The hyperfine ground state of an organic radical with 25 nuclei

A spin 1/2, S₁, has H = Σ A S₁·I (model values, MHz) with 1 × ¹⁴N (I = 1, A = 60), 6 × ²H (I = 1, A = 30), 4 × ²H (I = 1, A = 15), 2 × ¹⁹F (I = 1/2, A = 5), 4 × ¹⁹F (I = 1/2, A = 4), 6 × ²H (I = 1, A = 3) and 2 × ¹H (I = 1/2, A = −20). Bound the lowest energy E₀.

Bounds are rounded outwards (lower ones down, upper ones up), term by term in the sums for δ. Errors come from the printed bounds.

E₀ is at least the sum of the minima of H's parts, and for spins a ≤ b a dot product lies between −a(b+1) and ab. Nucleus by nucleus, E₀ ≥ −60×(1/2)×(1 + 1) − 6×30×(1/2)×(1 + 1) − 4×15×(1/2)×(1 + 1) − 2×5×(1/2)×(1/2 + 1) − 4×4×(1/2)×(1/2 + 1) − 6×3×(1/2)×(1 + 1) − 2×20×(1/2)×(1/2) = −347.5.

Call the groups' total spins S₂ to S₈. A star of bonds has no sign problem, so by Perron–Frobenius the ground state has each at its largest size, K = 1 for S₂, 6×1 = 6 for S₃, 4×1 = 4 for S₄, 2×1/2 = 1 for S₅, 4×1/2 = 2 for S₆, 6×1 = 6 for S₇ and 2×1/2 = 1 for S₈. Lieb–Mattis gives its total spin, S = |1 + 6 + 4 + 1 + 2 + 6 − 1 − 1/2| = 37/2. The collinear state gives E₀ ≤ −(1/2)×(60×1 + 30×6 + 15×4 + 5×1 + 4×2 + 3×6 + 20×1) = −175.5, and group by group E₀ ≥ −60×(1/2)×(1 + 1) − 30×(1/2)×(6 + 1) − 15×(1/2)×(4 + 1) − 5×(1/2)×(1 + 1) − 4×(1/2)×(2 + 1) − 3×(1/2)×(6 + 1) − 20×(1/2)×1 = −234.

Slice the couplings into nested layers, each with one coupling to a sum of spins S(…):
  30 S₁·S₂ ≥ −30×(1/2)×(1 + 1) = −30
  15 S₁·S(2,3) ≥ −15×(1/2)×(7 + 1) = −60
  10 S₁·S(2,3,4) ≥ −10×(1/2)×(11 + 1) = −60
  S₁·S(2,3,4,5) ≥ −1×(1/2)×(12 + 1) = −6.5
  S₁·S(2…6) ≥ −1×(1/2)×(14 + 1) = −7.5
  3 S₁·S(2…7) ≥ −3×(1/2)×(20 + 1) = −31.5
  −20 S₁·S₈ ≥ −20×(1/2)×1 = −10
So E₀ ≥ −205.5.

The negative couplings give at least −10, and the positive ones can be treated better. For spin 1/2 and A > 0 the ground state has every group up and the central spin down, mixed with single flip-flops. Its energy is −ΣAK/2 − δ, where the secular equation reads δ = Σ A²K/(2ΣAK + 2δ − A). Here 2ΣAK = 662 and A²K = 60²×1 = 3600, 30²×6 = 5400, 15²×4 = 900, 5²×1 = 25, 4²×2 = 32, 3²×6 = 54. The right side falls with δ, so upper and lower bounds alternate, starting from half the largest A:
  δ ≤ 30 gives δ ≥ 3600/662 + 5400/692 + 900/707 + 25/717 + 32/718 + 54/719 ≥ 5.43 + 7.8 + 1.27 + 0.03 + 0.04 + 0.07 = 14.64
  δ ≥ 14.64 gives δ ≤ 3600/631.28 + 5400/661.28 + 900/676.28 + 25/686.28 + 32/687.28 + 54/688.28 ≤ 5.71 + 8.17 + 1.34 + 0.04 + 0.05 + 0.08 = 15.39
  δ ≤ 15.39 gives δ ≥ 3600/632.78 + 5400/662.78 + 900/677.78 + 25/687.78 + 32/688.78 + 54/689.78 ≥ 5.689 + 8.147 + 1.327 + 0.036 + 0.046 + 0.078 = 15.323
  δ ≥ 15.323 gives δ ≤ 3600/632.646 + 5400/662.646 + 900/677.646 + 25/687.646 + 32/688.646 + 54/689.646 ≤ 5.691 + 8.15 + 1.329 + 0.037 + 0.047 + 0.079 = 15.333
So E₀ ≥ −10 − (662/4 + 15.333) = −190.833.

From above, couple spins of sizes a and b to c (a ⊗ b → c), step by step. In a coupled state Sᵢ acts as gᵢS(X) (projection theorem), with g = 1 at first. Joining X to Y adds the energy G times the product S(X)·S(Y), where G = Σ A gᵢgⱼ over the bonds between them:
  Align S(1,8) to 3/2: g = 1/3 for spin 1/2 and 2/3 for spin 1, inner bonds −20×0.5 = −10.
  Align S(2,3,4) to 11: g = 1/11 for spin 1, 4/11 for spin 4 and 6/11 for spin 6.
  Align S(5,6,7) to 9: g = 1/9 for spin 1, 2/9 for spin 2 and 2/3 for spin 6.
  S(1,8) with S(2,3,4), 3/2 ⊗ 11 → 19/2: product (99.75 − 3.75 − 132)/2 = −18, G = 60×(1/11)×(1/3) + 30×(1/3)×(6/11) + 15×(1/3)×(4/11) = 100/11, energy −1800/11; g scales by (3.75 − 18)/99.75 = −1/7 and 8/7.
  S(1,2,3,4,8) with S(5,6,7), 19/2 ⊗ 9 → 37/2: product (360.75 − 99.75 − 90)/2 = 85.5, G = 5×(−1/21)×(1/9) + 4×(−1/21)×(2/9) + 3×(−1/21)×(2/3) = −31/189, energy −589/42.
So E₀ ≤ −10 − 1800/11 − 589/42 < −187.66, with S = 37/2.

Diagonalizing 109 states certifies −190.66 ≤ E₀ ≤ −190.65 MHz. Measured from the upper end, and relative to the 15.15 that it gains below the collinear state, the errors are 1035% for nuclei, 286% for groups, 98.0% for layers, 1.2% for δ and 20% for the coupled state. At total Sᶻ = 37/2, ⟨Sᶻ⟩ ≈ −0.453 for S₁, 0.973 for S₂, 5.934 for S₃, 3.981 for S₄, 0.999 for S₅, 1.999 for S₆, 5.998 for S₇ and −0.931 for S₈.